Raising a lower bound with batches of operators: 6 electrons in 6 orbitals of chlorobenzene

Chlorobenzene (C₆H₅Cl, SMILES Clc1ccccc1, with its heavy atoms numbered from the left). Bond lengths in Å: C2–C3, C2–C7 1.39; C3–C4, C4–C5, C5–C6, C6–C7 1.38. We keep 6 electrons in 6 delocalized RHF/6-31G orbitals, named by their main parts, and freeze the other 52. Filled in the mean field: 1 = p(C2) + p(C3) + p(C4) + p(C5) + p(C6) + p(C7), 2 = p(C2) + p(C3) − p(C4) − p(C5) − p(C6) + p(C7), 3 = p(C3) + p(C4) − p(C6) − p(C7). Empty: 4 = p(C2) − p(C3) − p(C4) + p(C5) − p(C6) − p(C7), 5 = p(C3) − p(C4) + p(C6) − p(C7), 6 = p(C2) − p(C3) + p(C4) − p(C5) + p(C6) − p(C7).

Let a_p and b_p remove an up and a down electron from orbital p, and E_pq = a_p†a_q + b_p†b_q. Then H = Σ h_pq E_pq + ½ Σ (pq|rs) (E_pq E_rs − δ_qr E_ps) is defined by these rounded integrals, with h_pq = h_qp and (pq|rs) = (qp|rs) = (rs|pq). Any others are set to zero. That can drop small repulsion integrals, apart from their mean field, which we add to h. With that and the rounding, this H is only a model of the active space. Energies are in millihartree.
h11 = −1873, h22 = −1737, h33 = −1719, h44 = −1485, h55 = −1484, h66 = −1312, h12 = −11, h14 = −7, h16 = −6, h24 = −11, h26 = −6, h35 = −3, h46 = −6
(11|11) = 310, (11|22) = 303, (11|33) = 302, (11|44) = 311, (11|55) = 310, (11|66) = 313, (22|22) = 326, (22|33) = 275, (22|44) = 329, (22|55) = 287, (22|66) = 313, (33|33) = 321, (33|44) = 285, (33|55) = 329, (33|66) = 311, (44|44) = 346, (44|55) = 295, (44|66) = 326, (55|55) = 349, (55|66) = 329, (66|66) = 336
(12|12) = 88, (13|13) = 87, (14|14) = 48, (15|15) = 47, (16|16) = 36, (23|23) = 23, (24|24) = 81, (25|25) = 48, (26|26) = 47, (34|34) = 49, (35|35) = 81, (36|36) = 47, (45|45) = 26, (46|46) = 107, (56|56) = 109
(11|12) = 14, (11|14) = 3, (11|24) = 11, (11|26) = 2, (11|35) = 9, (11|46) = 13, (22|12) = −7, (22|14) = 34, (22|16) = 3, (22|24) = −6, (22|26) = 32, (22|35) = −8, (22|46) = −12, (33|14) = −32, (33|24) = 3, (33|26) = −30, (33|35) = 2, (33|46) = 2, (44|12) = 8, (44|14) = 34, (44|16) = 2, (44|24) = 4, (44|26) = 35, (44|35) = 4, (44|46) = 4, (55|12) = −3, (55|14) = −32, (55|24) = 2, (55|26) = −34, (55|35) = −2, (66|12) = −5, (66|24) = −3, (66|35) = −4, (66|46) = −7
(12|14) = 8, (12|24) = 64, (12|26) = 2, (12|35) = 63, (12|46) = 93, (13|15) = 6, (13|23) = −4, (13|25) = 62, (13|34) = −63, (13|36) = −2, (13|45) = −4, (13|56) = −93, (14|16) = 6, (14|24) = 5, (14|26) = 46, (14|46) = 3, (15|23) = 32, (15|34) = −4, (15|36) = −46, (15|45) = −33, (15|56) = −2, (16|24) = 35, (16|35) = −35, (23|25) = −7, (23|34) = 3, (23|36) = −30, (23|45) = −21, (23|56) = 7, (24|26) = −6, (24|35) = 13, (24|46) = 70, (25|34) = −44, (25|36) = 4, (25|56) = −70, (26|35) = 3, (26|46) = −3, (34|45) = 3, (34|56) = 70, (35|46) = 70, (36|45) = 35, (36|56) = −2, (45|56) = 2

E₀ is the lowest energy of this finite-basis H for 6 electrons with total spin 0. ⟨H⟩ is linear in the moments γ_pq = ⟨E_pq⟩ and Γ(pq|rs) = ⟨E_pq E_rs⟩ − δ_qr γ_ps, the spin-free one- and two-electron reduced density matrices (RDMs). As H is real, we can take the state to be real, with γ_pq = γ_qp and Γ(pq|rs) = Γ(rs|pq) = Γ(qp|sr). Minimizing ⟨H⟩ over all values of the moments that meet a chosen set of necessary conditions is a semidefinite program, and gives a lower bound (the variational 2-RDM method, or bootstrap).

Our operators are the excitations E_pq, the triplet excitations M_pq = √6 b_p†a_q, the singlet pairs S_pq = b_q a_p + b_p a_q, the triplet pairs T_pq = √6 a_q a_p, the hole pairs S† and T†, and c_p = √2 a_p and c†. The square roots only clear fractions. Averaging a state over all directions of its spin leaves γ and Γ unchanged, so we always do so, for trial states too. Then γ and Γ determine the averages of our operators' products.

The N-representability conditions that we impose are:
- Sum rules, two for the number of electrons and one for the total spin: Σ γ_pp = 6, Σ_r Γ(pq|rr) = 5γ_pq and Σ_r Γ(pr|rq) = −γ_pq.
- Box bounds: 0 ≤ γ_pp ≤ 2, 0 ≤ Γ(pp|qq) ≤ 4, and any other γ is within ±1 and Γ within ±2.
- ⟨A†A⟩ ≥ 0 for each single operator A above.
- The square O†O has ⟨O†O⟩ ≥ 0 for every real combination O of the operators in a chosen basis, so that their moment matrix ⟨A†B⟩ is positive semidefinite. It has a block for each type of operator, and the constant 1 counts as type E. Complete blocks give the P (S, T), Q (S†, T†) and G (E, M) conditions.

This H is small enough to diagonalize, so we do that first. To make a trial state, we take the main kets of the exact lowest state, and optimize and round their amplitudes. This trial state, which we don't normalize, gives an upper bound. In its kets, pq creates the singlet pair a_p†b_q† + a_q†b_p†, and pp creates a_p†b_p†.
ψ = 200|11 22 33⟩ − 29|11 22 55⟩ − 29|11 33 44⟩ + 19|11 25 34⟩ + 13|12 33 46⟩ − 13|13 22 56⟩ − 9|22 33 66⟩ − 8|22 33 44⟩ − 8|22 33 55⟩ − 7|11 22 44⟩ − 7|11 33 66⟩ + 7|11 44 55⟩ − 6|11 22 66⟩ − 6|11 33 55⟩ + 4|11 24 35⟩ − 4|16 22 35⟩ + 4|16 24 33⟩ − 3|12 46 55⟩ + 3|13 44 56⟩ + 3|22 55 66⟩ + 3|33 44 66⟩ + 2|11 33 46⟩ − |11 36 45⟩ + |12 33 44⟩ − |15 23 44⟩ − |16 24 55⟩ + |16 35 44⟩ − |25 34 66⟩
Its energy is U ≈ −6647.966, and its correlation energy, counted from its first ket, is 71. The orbitals hold 1.96, 1.91, 1.91, 0.09, 0.09 and 0.03 electrons, each rounded separately. By the gap we mean U minus the lower bound, and by a gain or loss a rise or fall of the lower bound. We also solve with complete blocks beforehand, and use that bound and E₀ to judge our progress and decide when to stop.

We start with these operators in the basis:
Complete blocks: S, S†, T, T†
The bound is then −6893.5.

For a large molecule, one solve for each operator is too slow, so here we add batches of up to 8. A candidate is an operator or small group that would give its block a negative eigenvalue at the minimizer, and its square is that of the lowest eigenvector. In each round we shortlist up to 80 candidates, by cheap estimates that use ψ. Choices are made before rounding, and ties or very near ties are broken arbitrarily. Gains, losses and computed bounds follow from the rounded gaps, so a very small gain or loss shows as zero. Moments, matrix entries, weights and other diagnostics are each rounded from unrounded values, so they can disagree in the last digits, or show as zero when small. Numbers are computed in floating point unless they are called proved. Proved bounds are rounded outwards, and the windows between them come from the printed numbers, as do percentages. By the minimizer we mean the optimal moments, taken near their analytic centre if they aren't unique.

If a square averages to −v at the minimizer, forcing it up to zero should raise the bound by about kv²/2, where k is its stiffness. A new operator often gains more than that, since it allows other squares too. One extra solve gives the stiffness of every square: 1/k = gᵀ(∇²Φ)⁻¹g, where g is the gradient of that average with respect to the independent moments, and Φ = −μ Σ log det is the interior-point solver's barrier, summed over the blocks and scalar inequalities, at the central path's point with μ = gap/200.

Candidates can overlap, if they push the minimizer the same way. With C_ij = g_iᵀ(∇²Φ)⁻¹g_j, the overlap of two is C_ij/√(C_ii C_jj), and a batch's joint estimate is the maximum of w·v − wᵀCw/2 over weights w ≥ 0. We fill batches in several ways: by violation per operator, by estimate per operator, by whatever adds most to the joint estimate per operator, and by estimate within each of the two most promising blocks, if that gives a full batch that is new. To offset the factors √6, we divide the violations in blocks M, T and T† by 3 before comparing them. We then solve again for each batch and keep the best. The gains of single candidates and pairs are shown only for comparison, and the pairs are mostly those with the lowest and highest overlaps.

The dual solution is a certificate: it writes ⟨H⟩ as the bound plus nonnegative terms, such as weighted squares. A term's slack is its value in ψ, so the slacks add up to the gap and show where the bound, or ψ, falls short. In a tight certificate, an operator's square can therefore have a large weight only if the operator nearly annihilates ψ. A certificate's split into squares isn't unique, so squares that we quote in different places can come from different splits.

Round 1. The gap is 245.5.
Terms with most slack, taking at most one from each block: the square of T23† + 0.73 T45† + 0.15 T36† + 0.09 T13† + … with weight 23 has 53; the square of T45 + 0.74 T23 − 0.13 T15 + 0.05 T56 + … with weight 16 has 39.
The off-diagonal moments that lower the minimizer's energy most, relative to ψ, are Γ(12|46) = −1.01 (−0.06 in ψ; coefficient 186 in ⟨H⟩, counting every term with this moment), Γ(13|65) = 0.81 (0.01 in ψ; coefficient −186 in ⟨H⟩) and Γ(12|64) = −0.76 (−0.01 in ψ; coefficient 186 in ⟨H⟩).
The candidates in any of the batches:
add | lowest eigenvector of the enlarged matrix | eigenvalue −v | eigenvector's square in ψ | k | kv²/2 | gain
E13, E52, E56, E65 | 0.5 E52 − 0.5 E56 + 0.5 E13 − 0.5 E65 | −2.0 | 0.52 | 86 | 172 | 118.1
E21, E24, E42, E46 | 0.5 E46 + 0.5 E21 + 0.5 E42 + 0.5 E24 | −2.2 | 0.31 | 67 | 162 | 103.0
M11, M44 | 0.8 M44 + 0.6 M11 | −1.4 | 0.09 | 21 | 21 | 7.6
M16, M24, M42, M61 | 0.5 M24 − 0.5 M42 − 0.5 M16 + 0.5 M61 | −3.8 | 2.6 | 10 | 72 | 33.9
M22, M66 | 0.8 M22 + 0.7 M66 | −1.4 | 0.09 | 21 | 21 | 7.2
Some pairs of them:
one | other | overlap | gain from both
E13, E52, E56, E65 | E21, E24, E42, E46 | 0.57 | 128.3
E21, E24, E42, E46 | M16, M24, M42, M61 | 0.46 | 103.9
M11, M44 | M16, M24, M42, M61 | 0.27 | 35.4
M11, M44 | M22, M66 | 0.74 | 24.1
The batches:
filled by | candidates | sum of estimates | joint estimate | gain
most violated | E21, E24, E42, E46; E13, E52, E56, E65 | 334 | 220 | 128.3
highest estimates | E13, E52, E56, E65; E21, E24, E42, E46 | 334 | 220 | 128.3
best joint estimate | E13, E52, E56, E65; E21, E24, E42, E46 | 334 | 220 | 128.3
block M only | M16, M24, M42, M61; M22, M66; M11, M44 | 114 | 73 | 54.6
We keep E13, E21, E24, E42, E46, E52, E56 and E65.

Round 2. The gap is 117.2.
Slack in each block or other part of the certificate, leaving out any that rounds to zero: single operators 2, E 4, S 22, S† 23, T 32, T† 34.
Off the diagonal, the energy is lowered most by Γ(25|34) = 1.05 (0.32 in ψ; coefficient −88 in ⟨H⟩), Γ(12|64) = −0.32 (−0.01 in ψ; coefficient 186 in ⟨H⟩), Γ(15|36) = 0.54 (0.17 in ψ; coefficient −92 in ⟨H⟩) and Γ(13|65) = 0.17 (0.01 in ψ; coefficient −186 in ⟨H⟩).
The candidates in any of the batches:
add | eigenvector | −v | in ψ | k | kv²/2 | gain
E12 | 0.7 E12 + 0.7 E46 + 0.3 E21 + 0.07 E42 + … | −0.30 | 0.026 | 100 | 4.5 | 5.7
E16 | 0.7 E16 − 0.4 E46 − 0.4 E24 − 0.3 E21 + … | −0.10 | 0.055 | 120 | 0.6 | 1.1
E25 | 0.7 E13 − 0.5 E56 − 0.4 E65 + 0.3 E25 + … | −0.034 | 0.056 | 340 | 0.2 | 1.4
E31 | 0.6 E13 − 0.5 E56 + 0.5 E31 − 0.4 E65 + … | −0.11 | 0.023 | 240 | 1.5 | 4.2
E32 | 0.7 E32 − 0.5 E13 + 0.4 E56 + 0.3 E65 + … | −0.054 | 0.056 | 100 | 0.1 | 0.4
E34 | 0.8 E34 − 0.4 E52 + 0.3 E65 − 0.3 E13 + … | −0.34 | 0.16 | 120 | 6.9 | 10.7
E35 | 0.8 E35 + 0.4 E42 + 0.3 E24 + 0.2 E46 + … | −0.49 | 0.24 | 77 | 9.2 | 15.1
E43 | 0.7 E13 − 0.6 E56 − 0.4 E65 − 0.1 E43 + … | −0.016 | 0.049 | 2100 | 0.3 | 1.0
E53 | 0.8 E24 + 0.4 E53 + 0.2 E42 + 0.2 E21 + … | −0.35 | 0.31 | 77 | 4.7 | 11.8
E61 | 0.6 E46 + 0.6 E21 + 0.5 E24 − 0.09 E61 + … | −0.012 | 0.054 | 1800 | 0.1 | 0.4
E64 | 0.7 E64 + 0.6 E21 + 0.3 E46 + 0.2 E24 + … | −0.26 | 0.058 | 96 | 3.2 | 4.3
M24, M35, M53 | 0.7 M35 − 0.6 M24 − 0.4 M53 | −0.48 | 0.42 | 13 | 1.5 | 1.5
Some pairs of them:
one | other | overlap | gain from both
E12 | E64 | 0.83 | 6.9
E25 | E35 | −0.33 | 17.1
E35 | E53 | 0.64 | 30.0
E43 | E53 | 0.07 | 11.8
The batches:
filled by | candidates | sum of estimates | joint estimate | gain
most violated | E35; E53; E34; E12; E64; E31; E16; E32 | 30.7 | 23 | 58.2
highest estimates | E35; E34; E12; E53; E64; E31; E16; E43 | 30.9 | 23 | 59.8
best joint estimate | E35; E34; E25; M24, M35, M53; E61; E16 | 18.5 | 30 | 48.9
We keep E12, E16, E31, E34, E35, E43, E53 and E64.

Round 3. The gap is 57.4.
Terms with most slack: the square of T56 − 0.84 T25 − 0.42 T34 − 0.18 T13 + … with weight 15 has 5; the square of T24† + 0.68 T12† + 0.57 T16† + 0.52 T35† + … with weight 18 has 5.
Off the diagonal, the energy is lowered most by Γ(14|26) = −0.71 (−0.17 in ψ; coefficient 92 in ⟨H⟩), Γ(15|36) = 0.68 (0.17 in ψ; coefficient −92 in ⟨H⟩), Γ(25|34) = 0.55 (0.32 in ψ; coefficient −88 in ⟨H⟩) and Γ(25|25) = −0.26 (−0.06 in ψ; coefficient 48 in ⟨H⟩).
The candidates in any of the batches:
add | eigenvector | −v | in ψ | k | kv²/2 | gain
E11 | 0.7 E35 + 0.5 E24 + 0.4 E64 + 0.023 E11 + … | −0.0020 | 0.020 | 3900 | <0.1 | 0.2
E14, E62 | 0.9 E14 + 0.3 E62 + 0.1 E53 + 0.09 E24 + … | −0.22 | 0.15 | 230 | 5.6 | 8.9
E15, E36, E51, E63 | 0.7 E15 − 0.6 E36 + 0.3 E51 − 0.3 E63 + … | −0.30 | 0.15 | 130 | 5.9 | 10.7
E25 | 0.8 E25 − 0.5 E34 + 0.2 E52 − 0.2 E43 + … | −0.19 | 0.048 | 280 | 5.1 | 8.6
E26, E41 | 0.9 E26 + 0.3 E41 + 0.3 E35 − 0.06 E24 + … | −0.21 | 0.15 | 160 | 3.5 | 7.0
E36 | 0.7 E34 − 0.6 E36 − 0.3 E52 − 0.1 E13 + … | −0.042 | 0.053 | 200 | 0.2 | 0.7
E51 | 0.9 E34 − 0.3 E52 + 0.1 E65 − 0.1 E51 + … | −0.036 | 0.068 | 450 | 0.3 | 1.4
E61 | 0.7 E24 − 0.6 E16 − 0.4 E35 − 0.2 E61 + … | −0.038 | 0.061 | 530 | 0.4 | 0.8
M12, M21 | 0.8 M12 + 0.7 M21 | −0.12 | 0.086 | 120 | 0.9 | 1.2
M13, M31 | 0.9 M13 + 0.5 M31 | −0.067 | 0.068 | 140 | 0.3 | 0.9
M16, M35, M42, M53 | 0.8 M16 − 0.5 M35 − 0.2 M42 + 0.2 M53 | −0.40 | 0.16 | 90 | 7.2 | 9.8
Some pairs of them:
one | other | overlap | gain from both
E11 | M13, M31 | 0.08 | 1.0
E14, E62 | E26, E41 | 0.73 | 11.3
E25 | E26, E41 | −0.13 | 19.1
E36 | E51 | 0.35 | 8.3
The batches:
filled by | candidates | sum of estimates | joint estimate | gain
most violated | E25; E14, E62; E26, E41; E36; E61; E51 | 15.1 | 12 | 27.2
highest estimates | E25; E14, E62; M16, M35, M42, M53; E61 | 18.3 | 15 | 24.7
best joint estimate | E25; E14, E62; E15, E36, E51, E63; E11 | 16.6 | 17 | 27.1
block M only | M16, M35, M42, M53; M12, M21; M13, M31 | 8.4 | 7.7 | 10.6
We keep E14, E25, E26, E36, E41, E51, E61 and E62.

Round 4. The gap is 30.2.
Terms with most slack: the square of T34 + 0.82 T25 + 0.39 T36 + 0.14 T56 + … with weight 8.8 has 3.1; the square of E32 with weight 29 has 2.3; the square of E25 − 0.97 E34 − 0.51 E65 + 0.44 E31 + … with weight 61 has 2.0.
Off the diagonal, the energy is lowered most by Γ(25|34) = 0.49 (0.32 in ψ; coefficient −88 in ⟨H⟩), Γ(15|36) = 0.30 (0.17 in ψ; coefficient −92 in ⟨H⟩) and Γ(14|26) = −0.24 (−0.17 in ψ; coefficient 92 in ⟨H⟩).
The candidates in any of the batches:
add | eigenvector | −v | in ψ | k | kv²/2 | gain
E15 | 0.6 E36 − 0.5 E15 − 0.4 E25 + 0.2 E13 + … | −0.016 | 0.029 | 670 | 0.1 | 0.4
E15, E63 | 0.7 E15 − 0.7 E36 + 0.2 E51 − 0.2 E63 + … | −0.069 | 0.034 | 470 | 1.1 | 2.2
E23, E45 | 0.6 E45 − 0.6 E23 − 0.4 E25 − 0.2 E36 + … | −0.049 | 0.010 | 290 | 0.3 | 1.2
E32, E54 | 0.6 E54 − 0.6 E32 − 0.3 E34 − 0.3 E36 + … | −0.046 | 0.010 | 270 | 0.3 | 1.3
E44 | 0.7 E35 + 0.3 E46 + 0.3 E21 + 0.1 E44 + … | −0.0015 | 0.010 | 5500 | <0.1 | 0.1
E54 | 0.7 E54 − 0.6 E36 − 0.3 E34 + 0.1 E51 + … | −0.023 | 0.044 | 480 | 0.1 | 0.5
E55 | 0.9 E24 + 0.2 E42 − 0.2 E46 + 0.2 E55 + … | −0.0041 | 0.012 | 1200 | <0.1 | 0.1
E63 | E36 − 0.2 E51 + 0.1 E25 + 0.1 E63 + … | −0.020 | 0.021 | 2900 | 0.6 | 0.8
M13, M31 | 0.9 M13 + 0.5 M31 | −0.062 | 0.063 | 280 | 0.5 | 1.2
M16, M24, M42, M53 | 0.7 M16 + 0.7 M24 − 0.2 M42 + 0.2 M53 | −0.12 | 0.068 | 140 | 1.0 | 2.3
M23, M45 | 0.7 M23 + 0.7 M45 | −0.063 | 0.068 | 120 | 0.2 | 0.8
M56, M65 | 0.9 M56 + 0.5 M65 | −0.056 | 0.064 | 270 | 0.4 | 0.9
Some pairs of them:
one | other | overlap | gain from both
E15 | M56, M65 | −0.19 | 1.5
E23, E45 | E32, E54 | 0.70 | 1.7
E23, E45 | M23, M45 | 0.41 | 1.4
E44 | E54 | 0.27 | 0.6
The batches:
filled by | candidates | sum of estimates | joint estimate | gain
most violated | E15, E63; E23, E45; E32, E54; M23, M45 | 1.9 | 1.6 | 3.8
highest estimates | E63; M13, M31; M16, M24, M42, M53; E54 | 2.2 | 2.0 | 3.7
best joint estimate | E63; M13, M31; M16, M24, M42, M53; E15 | 2.2 | 2.0 | 4.1
block M only | M13, M31; M16, M24, M42, M53; M56, M65 | 1.9 | 1.5 | 3.1
block E only | E63; E23, E45; E32, E54; E15; E55; E44 | 1.3 | 1.0 | 3.8
We keep E15, E63, M13, M16, M24, M31, M42 and M53. To see why E15 and E63 go together, note that E15|13 22 56⟩ = −E63|11 22 33⟩ and E15|16 22 35⟩ = −E63|11 22 33⟩. In ψ, |13 22 56⟩, |16 22 35⟩ and |11 22 33⟩ have amplitudes −13, −4 and 200, so they cancel in E15 − 0.085 E63. Its square averages to 0.0035 in ψ, against 0.018 for E15 alone. The new certificate has E63 in the square of E36 − 0.93 E15 + 0.36 E13 + 0.17 E63 − 0.12 E31 + …, with weight 16, and its cross terms with E63 supply −0.64 of the coefficient −4 of Γ(13|63) in ⟨H⟩.

Round 5. The gap is 26.06.
Slack by part: single operators 3.0, E 5.6, M 3.1, S 4.0, S† 4.7, T 2.9, T† 2.8.
The candidates in any of the batches:
add | eigenvector | −v | in ψ | k | kv²/2 | gain
E11 | 0.8 E35 + 0.4 E24 + 0.3 E16 + 0.017 E11 + … | −0.0011 | 0.012 | 12000 | 0.01 | 0.07
E22, E33 | 0.5 E22 − 0.5 E33 − 0.5 E35 + 0.4 E24 + … | −0.040 | 0.057 | 280 | 0.22 | 0.53
E23, E45 | 0.6 E45 − 0.6 E23 − 0.4 E25 + 0.1 E43 + … | −0.053 | 0.0082 | 320 | 0.45 | 1.36
E32, E54 | 0.6 E32 − 0.6 E54 + 0.4 E34 − 0.1 E52 + … | −0.053 | 0.0080 | 300 | 0.42 | 1.33
E44 | 0.9 E35 + 0.2 E24 + 0.2 E44 + 0.2 E64 + … | −0.0070 | 0.016 | 980 | 0.02 | 0.18
E55 | 0.9 E24 + 0.2 E35 + 0.2 E21 + 0.2 E55 + … | −0.0041 | 0.015 | 1400 | 0.01 | 0.09
M12 | 0.7 M16 + 0.6 M24 + 0.4 M12 − 0.1 M42 + … | −0.0061 | 0.051 | 790 | 0.01 | 0.13
M23, M45 | 0.7 M23 + 0.7 M45 + … | −0.075 | 0.068 | 140 | 0.39 | 1.00
M32, M54 | 0.7 M32 + 0.7 M54 + 0.03 M31 + … | −0.075 | 0.068 | 130 | 0.37 | 0.95
M35 | 0.7 M35 − 0.5 M16 − 0.4 M24 − 0.2 M53 + … | −0.16 | 0.079 | 81 | 1.0 | 2.39
M46 | 0.7 M16 + 0.6 M24 + 0.5 M46 − 0.1 M42 + … | −0.0077 | 0.051 | 720 | 0.02 | 0.15
M56 | 0.9 M13 − 0.4 M56 + 0.3 M31 | −0.0051 | 0.060 | 480 | 0.01 | 0.11
M61 | 0.7 M24 + 0.7 M16 − 0.2 M42 − 0.09 M61 + … | −0.042 | 0.023 | 630 | 0.56 | 0.87
Some pairs of them:
one | other | overlap | gain from both
E23, E45 | E32, E54 | 0.85 | 1.43
M23, M45 | M32, M54 | 0.85 | 1.18
M23, M45 | M35 | −0.41 | 3.97
M46 | M61 | 0.28 | 1.10
The batches:
filled by | candidates | sum of estimates | joint estimate | gain
most violated | M35; E23, E45; E32, E54; E22, E33; M61 | 2.65 | 2.7 | 8.65
highest estimates | M35; M61; E23, E45; E32, E54; M23, M45 | 2.82 | 3.5 | 8.38
best joint estimate | M35; M23, M45; E32, E54; M61; M56; E11 | 2.39 | 3.5 | 7.93
block M only | M35; M61; M23, M45; M32, M54; M46; M12 | 2.35 | 2.7 | 5.90
block E only | E23, E45; E32, E54; E22, E33; E44; E55 | 1.12 | 0.53 | 2.00
We keep E22, E23, E32, E33, E45, E54, M35 and M61.

Round 6. The gap is 17.41.
Terms with most slack: the square of E35 + 0.38 E64 + 0.32 E21 + 0.31 E12 + … with weight 95 has 2.2; the square of S11† + 0.39 S12† + 0.36 S24† + 0.24 S33† + … with weight 43 has 1.2.
Off the diagonal, the energy is lowered most by Γ(25|34) = 0.41 (0.32 in ψ; coefficient −88 in ⟨H⟩), Γ(36|36) = −0.17 (−0.06 in ψ; coefficient 47 in ⟨H⟩), Γ(14|14) = −0.18 (−0.07 in ψ; coefficient 48 in ⟨H⟩) and Γ(16|24) = −0.12 (−0.05 in ψ; coefficient 70 in ⟨H⟩).
The candidates in any of the batches:
add | eigenvector | −v | in ψ | k | kv²/2 | gain
1 | 0.5 E35 + 0.5 E24 + 0.3 E46 + 0.1 + … | −0.00040 | 0.010 | 48000 | <0.01 | 0.04
E44, E55 | 0.5 E22 − 0.5 E33 − 0.5 E55 + 0.5 E44 + … | −0.045 | 0.013 | 470 | 0.48 | 0.85
M15, M32, M54 | 0.7 M54 + 0.7 M32 + 0.2 M15 − 0.03 M13 + … | −0.028 | 0.067 | 210 | 0.08 | 0.07
M22, M33, M44, M55 | 0.5 M44 − 0.5 M55 + 0.5 M33 − 0.5 M22 + … | −0.043 | 0.037 | 140 | 0.13 | 0.06
M23, M36, M45 | 0.7 M23 + 0.6 M45 + 0.2 M36 + … | −0.030 | 0.066 | 220 | 0.10 | 0.07
M23, M45 | 0.7 M23 + 0.7 M45 + … | −0.023 | 0.068 | 210 | 0.06 | 0.04
M25 | 0.9 M13 + 0.3 M25 + 0.3 M31 | −0.0072 | 0.051 | 480 | 0.01 | 0.01
M26 | 0.7 M16 + 0.4 M24 − 0.4 M35 − 0.2 M26 + … | −0.0046 | 0.011 | 2000 | 0.02 | 0.10
M32, M54 | 0.7 M32 + 0.7 M54 − 0.04 M13 + … | −0.023 | 0.069 | 210 | 0.06 | 0.04
M34 | 0.9 M13 − 0.3 M34 + 0.3 M31 | −0.0086 | 0.052 | 470 | 0.02 | 0.02
Some pairs of them:
one | other | overlap | gain from both
M15, M32, M54 | M22, M33, M44, M55 | −0.35 | 0.40
M15, M32, M54 | M23, M45 | 0.83 | 0.14
M22, M33, M44, M55 | M23, M45 | −0.41 | 0.38
M23, M45 | M32, M54 | 0.85 | 0.10
The batches:
filled by | candidates | sum of estimates | joint estimate | gain
most violated | E44, E55; M23, M45; M32, M54; M34; M25 | 0.63 | 0.48 | 1.09
highest estimates | E44, E55; M23, M36, M45; M15, M32, M54 | 0.66 | 0.48 | 1.10
best joint estimate | E44, E55; M22, M33, M44, M55; 1; M26 | 0.63 | 0.63 | 1.12
block M only | M23, M36, M45; M22, M33, M44, M55; M26 | 0.25 | 0.37 | 0.59
We keep the constant, E44, E55, M22, M26, M33, M44 and M55. The sum E22 + E44 counts the electrons in orbital 2 and orbital 4 together, and that number fluctuates much less than its parts: its variance is 0.018 in ψ, against 0.13 for E44 alone. The new certificate has E44 in the square of E14 − 0.91 E33 + 0.89 E22 + 0.88 E44 + …, with weight 10.

Round 7. The gap is 16.29.
The candidates in any of the batches:
add | eigenvector | −v | in ψ | k | kv²/2 | gain
M14, M41, M62 | 0.7 M14 + 0.6 M26 − 0.2 M35 + 0.2 M16 + … | −0.044 | 0.039 | 330 | 0.32 | 0.65
M23, M32, M45, M54 | 0.5 M23 + 0.5 M32 + 0.5 M45 + 0.5 M54 + … | −0.083 | 0.036 | 120 | 0.41 | 0.27
M34 | 0.9 M13 + 0.4 M31 − 0.3 M34 | −0.010 | 0.055 | 570 | 0.03 | 0.05
Some pairs of them:
one | other | overlap | gain from both
M14, M41, M62 | M23, M32, M45, M54 | −0.03 | 0.92
M14, M41, M62 | M34 | −0.05 | 0.74
M23, M32, M45, M54 | M34 | −0.03 | 0.33
The batches:
filled by | candidates | sum of estimates | joint estimate | gain
most violated | M23, M32, M45, M54; M14, M41, M62; M34 | 0.76 | 0.83 | 1.13
highest estimates | M14, M41, M62; M23, M32, M45, M54; M34 | 0.76 | 0.83 | 1.13
best joint estimate | M14, M41, M62; M23, M32, M45, M54; M34 | 0.76 | 0.83 | 1.13
We keep M14, M23, M32, M34, M41, M45, M54 and M62. The new certificate has M62 in the square of M14 + 0.93 M26 + 0.19 M33 − 0.13 M62 + …, with weight 13, and its cross terms with M62 supply 10 of the coefficient 47 of Γ(26|26) in ⟨H⟩.

With 56 operators added, the bound is −6663.13 and the gap is 15.16. We stop here, because little is left to gain in this way.

Gains from completing one block: E → 0.05; M → 1.57.
Completing every block, which gives all of P, Q and G, would leave a gap of 13.46. Adding the T1 and T2 conditions as well, ⟨O†O + OO†⟩ ≥ 0 for every cubic O, would leave 2.000.

The sum-of-squares certificate for the conditions that we chose, rounded to rational numbers and verified in exact arithmetic, proves E₀ ≥ −6663.13. These are some of its main squares:
weight | operator | slack
82 | E35 + 0.46 E46 + 0.43 E12 + 0.41 E64 + … | 1.3
63 | E24 + 0.44 E12 + 0.39 E46 + 0.36 E64 + … | 0.9
60 | E34 − 0.78 E25 − 0.69 E13 + 0.62 E56 + … | 1.1
44 | S66 + 0.46 S55 + 0.37 S44 + 0.17 S33 + … | 0.9
42 | S11† + 0.48 S33† + 0.32 S22† + 0.17 S55† + … | 0.7
33 | M16 + 0.71 M24 − 0.38 M35 − 0.22 M42 + … | 0.5
Since E35 puts an electron into the nearly full orbital 3, it nearly annihilates ψ, and its square averages to only 0.048 there.
Since E24 puts an electron into the nearly full orbital 2, it nearly annihilates ψ, and its square averages to only 0.049 there.
Note that S55|11 22 55⟩ = S33|11 22 33⟩. These kets have amplitudes −29 and 200 in ψ, so they cancel in S55 + 0.14 S33. Its square averages to 0.011 in ψ, against 0.092 for S55 alone.

With the trial state, we have proved −6663.13 ≤ E₀ ≤ −6647.96, a window of 15.17, or 21% of ψ's correlation energy. Our earlier diagonalization gave E₀ ≈ −6649.55, so the lower bound is off by 13.58 and the upper by 1.59.